From DQ towards DQG, one inequality at a time: H₂PCl, (4e, 4o)

The model geometry is Cs, with these bond lengths in Å: P–Cl 2.08; each P–H 1.43. Angles: H1–P–H2 92°, H1–P–Cl 97°. H is the Coulomb Hamiltonian of 4 electrons in the 4 natural orbitals of a ¹A′ CASSCF/cc-pVDZ solution, with 15 inner orbitals (12 a′, 3 a″) kept full. This finite model is defined by its integrals in double precision, and its lower bounds say nothing about the continuum.

Orbitals (Cs labels; main atomic weights):
1 (a′): σ(P–H); P 3p 48%, H 1s 44%
2 (a″): σ(P–H); H 1s 53%, P 3p 44%
3 (a″): σ*(P–H); P 3p 49%, H 1s 46%
4 (a′): σ*(P–H); H 1s 50%, P 3p 30%

The determinant Φ with occupations |2200⟩ lies at −801.4134 hartree. E is H's lowest singlet eigenvalue, in millihartree (mEh) from there, and −E will be called the correlation energy. Starting from the DQ lower bound, how much does each short violated inequality of type G buy?

Energy bounds are rounded outwards (lower ones down, upper ones up). The gaps and percentages that follow come from the printed numbers.

⟨H⟩ is linear in the one- and two-electron density matrices (the moments), so its minimum under conditions that every state obeys is a lower bound, here certified in interval arithmetic. The minimizing moments are called the optimum. With annihilators a, occupations n = a†a and their total N, ⟨B†B⟩ ≥ 0 for any linear combination B of monomials aa (D), a†a† (Q) or a†a (G). The moments are spin-invariant, and obey the sum rules ⟨X(N − 4)⟩ = ⟨XS_z⟩ = 0 for X = 1 or a†a.

Full CI (12 ¹A′ functions) gives a state Ψ with the leading weights |2200⟩ 0.9776, |1111⟩ 0.0098, |2020⟩ 0.0051, |0202⟩ 0.0035, |2002⟩ 0.0026, |0220⟩ 0.0014 and occupations 1.980, 1.975, 0.023, 0.022. Ψ proves E ≤ −30.845 and is numerically exact, so a lower bound's gap to that is its own slack. DQ gives E ≥ −44.98, a gap of 46% of the correlation energy, and DQG gives E ≥ −31.675 (2.7%, in 0.05 s). Each step below finds a few monomials that expose a violation in the last optimum, imposes the condition on all their combinations (a small block of its matrix), and minimizes again. Progress is given as a share of the way from DQ to DQG. Moments are uncertified, and those of the DQ optimum include the occupations 1.971, 1.971, 0.029, 0.029.

Step 1. The optimum violates G on orbitals 1, 2 [σ(P–H)]. Take B₁ = a†₂↑a₁↓ and B₂ = a†₁↑a₂↓.
rounded mean of | Ψ | DQ
B₁†B₁ = n₁↓(1−n₂↑) = n₁↓ − n₁↓n₂↑ | 0.008 | −0.002
B₂†B₂ = (1−n₁↑)n₂↓ = n₂↓ − n₁↑n₂↓ | 0.005 | −0.002
B₁†B₂ = a†₁↓a₂↑a†₁↑a₂↓ = −a†₁↑a†₁↓a₂↓a₂↑ | −0.006 | −0.010
The last column's −0.002 for B₁ is already impossible, and the cross term makes it worse. For B = B₁ + B₂, ⟨B†B⟩ = −0.002 − 0.002 − 2×0.010 = −0.024, against 0.001 in Ψ. Then E ≥ −41.44, up by 3.54, and 27% of the way.

Step 2. The optimum violates G on orbitals 1, 2 [σ(P–H)] and 3, 4 [σ*(P–H)]. Take B₁ = a†₃↑a₂↑, B₂ = a†₁↑a₄↑ and B₃ = a†₁↓a₄↓.
rounded mean of | Ψ | after step 1
B₁†B₁ = n₂↑(1−n₃↑) = n₂↑ − n₂↑n₃↑ | 0.984 | 0.979
B₂†B₂ = (1−n₁↑)n₄↑ = n₄↑ − n₁↑n₄↑ | 0.006 | 0.008
B₃†B₃ = (1−n₁↓)n₄↓ = n₄↓ − n₁↓n₄↓ | 0.006 | 0.008
B₁†B₂ = a†₂↑a₃↑a†₁↑a₄↑ = −a†₁↑a†₂↑a₄↑a₃↑ | −0.001 | −0.091
B₁†B₃ = a†₂↑a₃↑a†₁↓a₄↓ = −a†₁↓a†₂↑a₄↓a₃↑ | −0.050 | −0.104
B₂†B₃ = a†₄↑a₁↑a†₁↓a₄↓ = −a†₁↓a†₄↑a₄↓a₁↑ | 0.000 | −0.003
For B = B₁ + 4B₂ + 4B₃, the last column gives ⟨B†B⟩ = 0.979 + 16×0.008 + 16×0.008 − 8×0.091 − 8×0.104 − 32×0.003 = −0.421, against 0.768 in Ψ. Then E ≥ −40.47, up by 0.97, and 34% of the way.

Step 3. The optimum violates G on orbitals 1, 2 [σ(P–H)] and 3, 4 [σ*(P–H)]. Take B₁ = a†₄↓a₁↓, B₂ = a†₃↓a₂↓ and B₃ = a†₁↑a₄↑.
rounded mean of | Ψ | after step 2
B₁†B₁ = n₁↓(1−n₄↓) = n₁↓ − n₁↓n₄↓ | 0.985 | 0.986
B₂†B₂ = n₂↓(1−n₃↓) = n₂↓ − n₂↓n₃↓ | 0.984 | 0.986
B₃†B₃ = (1−n₁↑)n₄↑ = n₄↑ − n₁↑n₄↑ | 0.006 | 0.014
B₁†B₂ = a†₁↓a₄↓a†₃↓a₂↓ = −a†₁↓a†₃↓a₄↓a₂↓ | 0.007 | 0.009
B₁†B₃ = a†₁↓a₄↓a†₁↑a₄↑ = a†₁↑a†₁↓a₄↓a₄↑ | −0.059 | −0.116
B₂†B₃ = a†₂↓a₃↓a†₁↑a₄↑ = −a†₁↑a†₂↓a₄↑a₃↓ | −0.050 | −0.092
For B = B₁ + B₂ + 7B₃, the last column gives ⟨B†B⟩ = 0.986 + 0.986 + 49×0.014 + 2×0.009 − 14×0.116 − 14×0.092 = −0.236, against 0.751 in Ψ. Then E ≥ −37.48, up by 2.99, and 56% of the way.

Step 4. The optimum violates G on orbitals 1, 2 [σ(P–H)]. Take B₁ = a†₁↑a₁↓ and B₂ = a†₂↑a₂↓.
rounded mean of | Ψ | after step 3
B₁†B₁ = (1−n₁↑)n₁↓ = n₁↓ − n₁↑n₁↓ | 0.005 | 0.001
B₂†B₂ = (1−n₂↑)n₂↓ = n₂↓ − n₂↑n₂↓ | 0.005 | 0.001
B₁†B₂ = a†₁↓a₁↑a†₂↑a₂↓ = a†₁↓a†₂↑a₂↓a₁↑ | −0.005 | −0.006
In the last column the cross term's size exceeds the Cauchy–Schwarz limit √(0.001×0.001) = 0.001. For B = B₁ + B₂, ⟨B†B⟩ = 0.001 + 0.001 − 2×0.006 = −0.010, against 0.000 in Ψ. Then E ≥ −35.26, up by 2.22, and 73% of the way.

Step 5. The optimum violates G on orbitals 1, 2 [σ(P–H)] and 3, 4 [σ*(P–H)]. Take B₁ = a†₄↓a₁↓, B₂ = a†₃↓a₂↓ and B₃ = a†₂↑a₃↑.
rounded mean of | Ψ | after step 4
B₁†B₁ = n₁↓(1−n₄↓) = n₁↓ − n₁↓n₄↓ | 0.9851 | 0.9873
B₂†B₂ = n₂↓(1−n₃↓) = n₂↓ − n₂↓n₃↓ | 0.9835 | 0.9870
B₃†B₃ = (1−n₂↑)n₃↑ = n₃↑ − n₂↑n₃↑ | 0.0077 | 0.0130
B₁†B₂ = a†₁↓a₄↓a†₃↓a₂↓ = −a†₁↓a†₃↓a₄↓a₂↓ | 0.0065 | 0.0043
B₁†B₃ = a†₁↓a₄↓a†₂↑a₃↑ = −a†₁↓a†₂↑a₄↓a₃↑ | −0.0501 | −0.0809
B₂†B₃ = a†₂↓a₃↓a†₂↑a₃↑ = a†₂↑a†₂↓a₃↓a₃↑ | −0.0710 | −0.0940
For B = B₁ + B₂ + 10B₃, the last column gives ⟨B†B⟩ = 0.9873 + 0.9870 + 100×0.0130 + 2×0.0043 − 20×0.0809 − 20×0.0940 = −0.2151, against 0.3296 in Ψ. Then E ≥ −35.05, up by 0.21, and 75% of the way.

Step 6. The optimum violates G on orbitals 1, 2 [σ(P–H)] and 3, 4 [σ*(P–H)]. Take B₁ = a†₄↑a₂↓ and B₂ = a†₁↑a₃↓.
rounded mean of | Ψ | after step 5
B₁†B₁ = n₂↓(1−n₄↑) = n₂↓ − n₂↓n₄↑ | 0.9815 | 0.9788
B₂†B₂ = (1−n₁↑)n₃↓ = n₃↓ − n₁↑n₃↓ | 0.0040 | 0.0027
B₁†B₂ = a†₂↓a₄↑a†₁↑a₃↓ = a†₁↑a†₂↓a₄↑a₃↓ | 0.0501 | 0.0735
In the last column the cross term's size exceeds the Cauchy–Schwarz limit √(0.9788×0.0027) = 0.0514. For B = B₁ − 10B₂, ⟨B†B⟩ = 0.9788 + 100×0.0027 − 20×0.0735 = −0.2212, against 0.3795 in Ψ. Then E ≥ −35.01, up by 0.04, and 75% of the way.

Step 7. The optimum violates G on orbitals 1, 2 [σ(P–H)] and 3, 4 [σ*(P–H)]. Take B₁ = a†₄↑a₂↓, B₂ = a†₂↑a₄↓ and B₃ = a†₁↑a₃↓.
rounded mean of | Ψ | after step 6
B₁†B₁ = n₂↓(1−n₄↑) = n₂↓ − n₂↓n₄↑ | 0.9815 | 0.9809
B₂†B₂ = (1−n₂↑)n₄↓ = n₄↓ − n₂↑n₄↓ | 0.0052 | 0.0065
B₃†B₃ = (1−n₁↑)n₃↓ = n₃↓ − n₁↑n₃↓ | 0.0040 | 0.0054
B₁†B₂ = a†₂↓a₄↑a†₂↑a₄↓ = −a†₂↑a†₂↓a₄↓a₄↑ | 0.0507 | 0.0458
B₁†B₃ = a†₂↓a₄↑a†₁↑a₃↓ = a†₁↑a†₂↓a₄↑a₃↓ | 0.0501 | 0.0727
B₂†B₃ = a†₄↓a₂↑a†₁↑a₃↓ = −a†₁↑a†₄↓a₃↓a₂↑ | 0.0044 | 0.0000
For B = B₁ − 4B₂ − 8B₃, the last column gives ⟨B†B⟩ = 0.9809 + 16×0.0065 + 64×0.0054 − 8×0.0458 − 16×0.0727 + 64×0.0000 = −0.0991, against 0.3951 in Ψ. Then E ≥ −34.96, up by 0.05, and 75% of the way.

Step 8. The optimum violates G on orbitals 1, 2 [σ(P–H)] and 3, 4 [σ*(P–H)]. Take B₁ = a†₄↑a₃↑, B₂ = a†₄↓a₃↓ and B₃ = a†₁↑a₂↑.
rounded mean of | Ψ | after step 7
B₁†B₁ = n₃↑(1−n₄↑) = n₃↑ − n₃↑n₄↑ | 0.0114 | 0.0062
B₂†B₂ = n₃↓(1−n₄↓) = n₃↓ − n₃↓n₄↓ | 0.0114 | 0.0062
B₃†B₃ = (1−n₁↑)n₂↑ = n₂↑ − n₁↑n₂↑ | 0.0097 | 0.0047
B₁†B₂ = a†₃↑a₄↑a†₄↓a₃↓ = −a†₃↑a†₄↓a₄↑a₃↓ | 0.0049 | 0.0020
B₁†B₃ = a†₃↑a₄↑a†₁↑a₂↑ = a†₁↑a†₃↑a₄↑a₂↑ | −0.0065 | −0.0054
B₂†B₃ = a†₃↓a₄↓a†₁↑a₂↑ = a†₁↑a†₃↓a₄↓a₂↑ | −0.0064 | −0.0053
For B = B₁ + B₂ + 2B₃, the last column gives ⟨B†B⟩ = 0.0062 + 0.0062 + 4×0.0047 + 2×0.0020 − 4×0.0054 − 4×0.0053 = −0.0076, against 0.0198 in Ψ. Then E ≥ −34.70, up by 0.26, and 77% of the way.

Step 9. The optimum violates G on orbitals 3, 4 [σ*(P–H)]. Take B₁ = a†₄↑a₃↓ and B₂ = a†₃↑a₄↓.
rounded mean of | Ψ | after step 8
B₁†B₁ = n₃↓(1−n₄↑) = n₃↓ − n₃↓n₄↑ | 0.0064 | 0.0023
B₂†B₂ = (1−n₃↑)n₄↓ = n₄↓ − n₃↑n₄↓ | 0.0060 | 0.0012
B₁†B₂ = a†₃↓a₄↑a†₃↑a₄↓ = −a†₃↑a†₃↓a₄↓a₄↑ | −0.0058 | −0.0038
In the last column the cross term's size exceeds the Cauchy–Schwarz limit √(0.0023×0.0012) = 0.0017. For B = B₁ + B₂, ⟨B†B⟩ = 0.0023 + 0.0012 − 2×0.0038 = −0.0041, against 0.0008 in Ψ. Then E ≥ −34.65, up by 0.05, and 78% of the way.

Step 10. The optimum violates G on orbitals 2 [σ(P–H)] and 3, 4 [σ*(P–H)]. Take B₁ = a†₂↑a₄↑, B₂ = a†₂↓a₄↓ and B₃ = a†₃↑a₄↑.
rounded mean of | Ψ | after step 9
B₁†B₁ = (1−n₂↑)n₄↑ = n₄↑ − n₂↑n₄↑ | 0.00511 | 0.00981
B₂†B₂ = (1−n₂↓)n₄↓ = n₄↓ − n₂↓n₄↓ | 0.00511 | 0.00981
B₃†B₃ = (1−n₃↑)n₄↑ = n₄↑ − n₃↑n₄↑ | 0.01095 | 0.00258
B₁†B₂ = a†₄↑a₂↑a†₂↓a₄↓ = −a†₂↓a†₄↑a₄↓a₂↑ | −0.00011 | −0.00062
B₁†B₃ = −n₄↑a†₃↑a₂↑ | 0.00003 | 0.00473
B₂†B₃ = a†₄↓a₂↓a†₃↑a₄↑ = −a†₃↑a†₄↓a₄↑a₂↓ | 0.00006 | 0.00228
For B = 2B₁ + B₂ − 4B₃, the last column gives ⟨B†B⟩ = 4×0.00981 + 0.00981 + 16×0.00258 − 4×0.00062 − 16×0.00473 − 8×0.00228 = −0.00607, against 0.19935 in Ψ. Then E ≥ −34.65, with no visible gain.

Some later steps, taken in the same way:
step | type | the block's lowest eigenvalue | E ≥ | of the way | gap over −E
15 | G | −0.000045 | −34.59 | 78% | 12%
19 | G | −0.000008 | −34.58 | 78% | 12%

At step 10, withdrawing the block of step 1, 2, 3, 4, 5, 6, 7, 8, 9 or 10 would cost 0.01, under 0.01, 0.54, 1.91, 0.43, under 0.01, under 0.01, 0.24, 0.05 or under 0.01 mEh. After step 19 the search finds nothing more to add. After step 19, the whole matrix still has an eigenvalue of −0.025 in G.